Quenched free energy of a disordered frustrated Ising chain

Ising spins ± sit on an infinite chain. A step adds a spin, with weight x if it equals the last one, times y if it differs from the one before that. Steps are independently of type A with (x, y) = (3, 3) or B with (x, y) = (4, 6), equally likely. Bound γ = lim ⟨ln Z⟩/N = −βf per step.

Bounds are rounded outwards (lower ones down, upper ones up), as are the least and greatest ratios below. Gaps come from the printed numbers.

The state is the last two spins, equal or not. From the old state (row) to the new (column), the transfer matrices are A = [3 3; 9 1] and B = [4 6; 24 1].

By Jensen, averaging Z itself bounds γ from above: (1/2)A + (1/2)B = [7 9; 33 2]/2 has the characteristic polynomial 4λ² − 18λ − 283 and top eigenvalue (9 + √1213)/4 ≈ 10.9570, so γ ≤ 2.3940. Multiplying each type's matrix by some c > 0 only adds ⟨ln c⟩ to γ, but can improve this annealed bound (Morita). Annealing shifts the types' frequencies to 0.334 and 0.666, and c = (2, 1) counters that. It gives [10 12; 42 3]/2, with eigenvalue (13 + √2065)/4 ≈ 14.6106, and subtracting (1/2) ln 2 leaves γ ≤ 2.3352. Such weights on runs of 2, 3 and 4 steps give 2.3351687, 2.3351678 and 2.3351676. From below, ln Z is convex in the entries' logarithms, so each entry may be replaced by its geometric mean: [3.4641 4.2426; 14.697 1] has eigenvalue 10.2240, and γ ≥ 2.3247.

End the product of matrices with the column e = (2, 3), which doesn't change γ. A step M after the k steps W multiplies Z by a weighted mean of the ratios of WMe's components to We's, whatever came earlier. So the mean logarithms of the least and greatest ratio bound γ.
k = 0: Ae = (15, 21): 7 to 15/2; Be = (26, 51): 13 to 17. So (1/2) ln 7 + (1/2) ln 13 ≤ γ ≤ (1/2) ln(15/2) + (1/2) ln 17, or 2.255 ≤ γ ≤ 2.425.
k = 1: AAe = (108, 156): 36/5 to 52/7; ABe = (231, 285): 95/7 to 77/5; BAe = (186, 381): 93/13 to 127/17; BBe = (410, 675): 225/17 to 205/13. So (1/4) ln(36/5) + (1/4) ln(95/7) + (1/4) ln(93/13) + (1/4) ln(225/17) ≤ γ ≤ (1/4) ln(52/7) + (1/4) ln(77/5) + (1/4) ln(127/17) + (1/4) ln(205/13), or 2.283 ≤ γ ≤ 2.378.
k = 2: AAAe = (792, 1128): 94/13 to 22/3; AABe = (1548, 2364): 43/3 to 197/13; ABAe = (1701, 2055): 137/19 to 81/11; ABBe = (3255, 4365): 155/11 to 291/19; BAAe = (1368, 2748): 916/127 to 228/31; BABe = (2634, 5829): 439/31 to 15.300; BBAe = (3030, 4845): 323/45 to 303/41; BBBe = (5690, 10515): 569/41 to 701/45. The unrounded ratios give 2.311 ≤ γ ≤ 2.364.
k = 3: AAAAe = (5760, 8256): 80/11 to 344/47; AAABe = (11736, 16296): 679/47 to 163/11; AABAe = (11268, 17364): 313/43 to 7.346; AABBe = (22860, 33660): 14.238 to 635/43; ABAAe = (12348, 15060): 196/27 to 7.329; ABABe = (25389, 29535): 14.372 to 403/27; ABBAe = (23625, 32115): 225/31 to 7.358; ABBBe = (48615, 61725): 14.140 to 463/31; BAAAe = (9936, 20136): 138/19 to 7.328; BAABe = (20376, 39516): 14.379 to 283/19; BABAe = (19134, 42879): 7.264 to 7.357; BABBe = (39210, 82485): 14.150 to 14.887; BBAAe = (21960, 35580): 732/101 to 7.344; BBABe = (45510, 69045): 14.250 to 15.020; BBBAe = (41190, 77565): 7.239 to 7.377; BBBBe = (85850, 147075): 13.987 to 15.088. The unrounded ratios give 2.319 ≤ γ ≤ 2.349.

Gaps are relative to the plain annealed bound's excess over the last row's midpoint, 0.0588.
k | sequences | γ ≥ | γ ≤ | gap | time
3 | 16 | 2.319 | 2.349 | 51% | <0.01 s
4 | 32 | 2.327 | 2.344 | 29% | <0.01 s
5 | 64 | 2.3303 | 2.3392 | 15% | <0.01 s
6 | 128 | 2.3329 | 2.3379 | 8.5% | <0.01 s
7 | 256 | 2.3337 | 2.3364 | 4.6% | <0.01 s
8 | 512 | 2.3344 | 2.3360 | 2.7% | <0.01 s
10 | 2,048 | 2.33496 | 2.33542 | 0.78% | 0.01 s
12 | 8,192 | 2.33510 | 2.33525 | 0.26% | 0.05 s
14 | 32,768 | 2.335148 | 2.335191 | 0.073% | 0.2 s
16 | 131,072 | 2.335161 | 2.335175 | 0.024% | 0.6 s
18 | 524,288 | 2.3351655 | 2.3351696 | 0.0070% | 3 s

The periodic chain AB = [84 21; 60 55] grows at 2.3403 per step, above γ. Long pure stretches, with eigenvalues 2 + 2√7 and (5 + 3√65)/2, give 2.3336, below γ.